Temple and Schur bounds for Ni₄ as a square

All 4 sites are Ni²⁺ (s = 1). H = Σ J Sᵢ·Sⱼ over 4 bonds (model values, cm⁻¹):
J = 16 on 1–4
J = 4 on 2–3, 3–4
J = 3 on 1–2
Bound E(S), the lowest energy of total spin S, and find the ground state's spin.

Bounds are rounded outwards (lower ones down, upper ones up), and the squared elements w and the terms of Schur's sum are rounded up. Errors and differences come from the printed numbers.

With S(…) summing spins, H is H₀ = 16 S₁·S₄ + 4 S(1,2,4)·S₃ plus V = 3 S₁·S₂ − 4 S₁·S₃. If S(1,4) and S(1,2,4) have spins a and b, H₀ has Kambe's levels ε = 8 a(a+1) − 2 b(b+1) + 2 S(S+1) − 36. Piece by piece,
  3 S₁·S₂ ≥ −3×1×(1 + 1) = −6
  −4 S₁·S₃ ≥ −4×1×1 = −4
So V ≥ −6 − 4 = −10.

By Weyl, a sector's nth level is at least its nth ε − 10; ρ is this bound for n = 2. Its first Kambe state has ⟨H⟩ = η ≥ E, where each bond of V adds J × projection factors × the dot product of the groups it joins. V's squared elements w to other states follow from 6j symbols, and only nonzero ones are listed. Temple gives E ≥ η − Σw/(ρ − η) if η < ρ. The Schur complement gives E ≥ L if L < ρ and Σ w/(ε − 10 − L) ≤ η − L.

S = 0, 3 multiplets: (a, b) = (0, 1) at ε = −40, (1, 1) at −24, (2, 1) at 8.
  η = −40 + 0 + 0 = −40, and ρ = −34.
  To (1, 1) at −24: w = (3 + 4)²×4/3 < 65.34
  Temple: E ≥ −40 − 65.34/6 ≥ −50.89, worse than Weyl's −50.
  Schur: L = −45.63 works, as 65.34/11.63 ≤ 5.619 ≤ 5.63.

S = 1, 6 multiplets: (a, b) = (0, 1) at ε = −36, (1, 2) at −28, (1, 1) at −20, (1, 0) at −16, …
  η = −36 + 0 + 0 = −36, and ρ = −38.
  To (1, 2) at −28: w = 4²×5/9 < 8.889
  To (1, 1) at −20: w = (2×3 + 4)²×1/3 < 33.34
  To (1, 0) at −16: w = 4²×4/9 < 7.112
  Temple fails, as η ≥ ρ.
  Schur: L = −41.71 works, as 8.889/3.71 + 33.34/11.71 + 7.112/15.71 ≤ 2.396 + 2.848 + 0.453 = 5.697 ≤ 5.71.

S = 2, 6 multiplets: (a, b) = (0, 1) at ε = −28, (1, 2) at −20, (1, 1) at −12, (2, 3) at 0, …
  η = −28 + 0 + 0 = −28, and ρ = −30.
  To (1, 2) at −20: w = 4²×1 = 16
  To (1, 1) at −12: w = (2×3 − 4)²×1/3 < 1.334
  Temple fails, as η ≥ ρ.
  Schur: L = −33.17 works, as 16/3.17 + 1.334/11.17 ≤ 5.048 + 0.12 = 5.168 ≤ 5.17.

Diagonalization certifies −43.356 ≤ E(0) ≤ −43.355. Errors from that upper end, relative to η − E ≈ −40 + 43.355 = 3.355, with Schur and Ritz keeping the lowest Kambe states exactly:
  Weyl: ≥ −50 (198%)
  Temple: ≥ −50.89 (225%)
  1 state: ≥ −45.63 (68%), ≤ −40 (100%)
  2 states: ≥ −43.372 (0.51%), ≤ −43.299 (1.7%)
Second-order perturbation theory, −40 − 65.34/16 ≈ −44.08, is too low by 22% of η − E.

For other spins Weyl gives E(3) ≥ −18 from (1, 2), E(4) ≥ 18 from (2, 3). So S = 0 is lowest, by between −41.71 + 43.355 = 1.645 and −36 + 43.356 = 7.356 cm⁻¹.